Moment hierarchy for the transverse-field Ising antiferromagnet on a six-coordinated hexagonal net, J = (1, 0.5, 0.6), h = 1

Spins 1/2 with Pauli matrices X, Y, Z sit on an infinite six-coordinated hexagonal net. Its 3D cell has six sites (A1 to A6), and A4(1,0,−1) is A4 shifted by (1,0,−1) cells. Each cell's 18 bonds form three symmetry classes:
class 1, J₁ = 1: A1–A2, A1–A4(1,0,−1), A2–A4(1,0,0), A3–A5(0,0,−1), A3–A6, A5–A6 (making chains)
class 2, J₂ = 0.5: A1–A2(1,1,0), A1–A4(1,1,−1), A2–A4, A3–A5(0,−1,−1), A3–A6(−1,−1,0), A5–A6(−1,0,0) (making chains)
class 3, J₃ = 0.6: A1–A3, A1–A3(0,0,1), A2–A6(0,−1,0), A2–A6(0,−1,1), A4–A5, A4–A5(0,0,1) (making chains)
H = Σ J ZᵢZⱼ − h Σ Xᵢ counts each bond once, with h = 1. Bound the ground-state energy per site, e.

Bounds and proved ranges are rounded outwards (lower ends down, upper ends up). Gaps and percentages come from the printed numbers.

Let z₁, z₂, z₃ be the means of ⟨ZZ⟩ over each class and x that of ⟨X⟩ over the sites. Then e = z₁ + 0.5 z₂ + 0.6 z₃ − x. A site's X term anticommutes with its half of its bonds, of norm 2.1. Their squares add, so e ≥ −√(1² + 2.1²) ≥ −2.3260.

Any state bounds e from above. These repeat a unit along the given cell vectors, perhaps with commuting or disjoint gates on top, so that interval arithmetic can evaluate them on the infinite lattice.
optimized unit | repeated by | e ≤
twelve unentangled spins | (1,0,0) (0,1,0) (0,0,2) | −1.6666
twelve spins with 36 commuting gates exp(−iθSᶻSᶻ), one a bond, in local axes | (1,0,0) (0,1,0) (0,0,2) | −1.6689
one 13-site and one 11-site cluster | (1,2,0) (1,1,−2) (1,0,0) | −1.6680
one 13-site and one 11-site cluster joined by four 4-site, two 3-site and one 2-site gate | (1,2,0) (1,1,−2) (1,0,0) | −1.6685

The matrix ⟨P†Q⟩ over any list of operators is positive semidefinite in every state. A ground state averaged over symmetries keeps its energy, so entries can be equated under translations and 6 point operations, and many vanish or coincide by spin symmetries and time reversal. Optimizing over the remaining entries, or moments, is a semidefinite program, whose dual certificate is verified in interval arithmetic. The list is centred on A1, with 1 included, and reach is the sum of an operator's sites' distances from the centre, in bonds. For example, with A1, A2, A2(1,1,0), A3 as sites 0 to 3, the matrix's real part includes
P \ Q | Z₀ | Z₁ | Z₂ | Z₃ | iY₀
Z₀ | 1 | z₁ | z₂ | z₃ | x
Z₁ | z₁ | 1 | ⟨Z₁Z₂⟩ | ⟨Z₁Z₃⟩ | 0
Z₂ | z₂ | ⟨Z₁Z₂⟩ | 1 | ⟨Z₂Z₃⟩ | 0
Z₃ | z₃ | ⟨Z₁Z₃⟩ | ⟨Z₂Z₃⟩ | 1 | 0
iY₀ | x | 0 | 0 | 0 | 1

rung | operators added (how many) | moments | e ≥ | relative gap to −1.6689 | uncertified z₁, z₂, z₃, x | seconds
1 | X, Y, Z to reach 1 (21); H's own bond strings to reach 1 (6) | 85 | −2.2394 | 34% | −0.94, −0.93, −0.93, 0.28 | <0.1
2 | H's own bond strings to reach 4 (51) | 707 | −2.2394 | 34% | −0.94, −0.93, −0.93, 0.28 | 0.2
3 | other Pauli strings on bonds to reach 1 (48) | 1202 | −2.2240 | 33% | −0.94, −0.94, −0.94, 0.25 | 0.8
4 | X, Y, Z to reach 2 (111) | 2686 | −1.8591 | 11% | −0.80, −0.79, −0.56, 0.33 | 5

Starting from rung 3's −2.2240, each group of operators is either dropped or extended by one shell:
operators | e ≥ if dropped | next reach (how many) | moments | e ≥ if extended
X, Y, Z | −2.2241 | 2 (111) | 2686 | −1.8591
H's own bond strings | −2.2249 | not run | – | –
other Pauli strings on bonds | −2.2394 | not run | – | –
Dropping other Pauli strings on bonds costs most, 0.0154 or 2.8% of that rung's gap.

Rung 4 raises the −2.3260 found by hand to −1.8591, with a separate certificate that isn't printed. So −1.8591 ≤ e ≤ −1.6689, which is 0.0023 to 0.1925 below the unentangled state's −1.6666. Minimizing and maximizing a mean under rung 3 and e ≤ −1.6689 bounds it too.
symmetry-averaged mean | rung 4, uncertified | best trial state | proved range
z₁ | −0.797 | −0.885 | ≤ −0.311
z₂ | −0.794 | −0.882 | ≤ 0.204
z₃ | −0.559 | −0.001 | not run
x | 0.329 | 0.342 | −0.278 to 0.813
ZZ on A1–A6 (2 steps) | 0.204 | not run | ≥ −0.324
ZZ on A1–A5 (2 steps) | 0.204 | not run | ≥ −0.324
ZZ on A1–A2(0,1,0) (3 steps) | −0.791 | not run | not run
ZZ on A1–A3(1,0,0) (3 steps) | −0.556 | not run | not run

At other values of h, rung 3 and a state with commuting gates, its repeating unit and angles chosen afresh for each row, give these bounds, beside the rung's uncertified means:
h | e ≥ | e ≤ | relative gap | z₁ | z₂ | z₃ | x | ZZ on A1–A6
0.25 | −2.1075 | −1.5104 | 40% | −1.00 | −1.00 | −1.00 | 0.06 | 1.00
0.5 | −2.1303 | −1.5417 | 38% | −0.99 | −0.99 | −0.99 | 0.12 | 0.99
0.75 | −2.1689 | −1.5944 | 36% | −0.97 | −0.97 | −0.97 | 0.19 | 0.97
1.25 | −2.2960 | −1.7660 | 30% | −0.90 | −0.90 | −0.90 | 0.32 | 0.90
1.5 | −2.3856 | −1.9285 | 24% | −0.86 | −0.85 | −0.85 | 0.39 | 0.85
2 | −2.6187 | −2.2614 | 16% | −0.74 | −0.73 | −0.73 | 0.54 | 0.73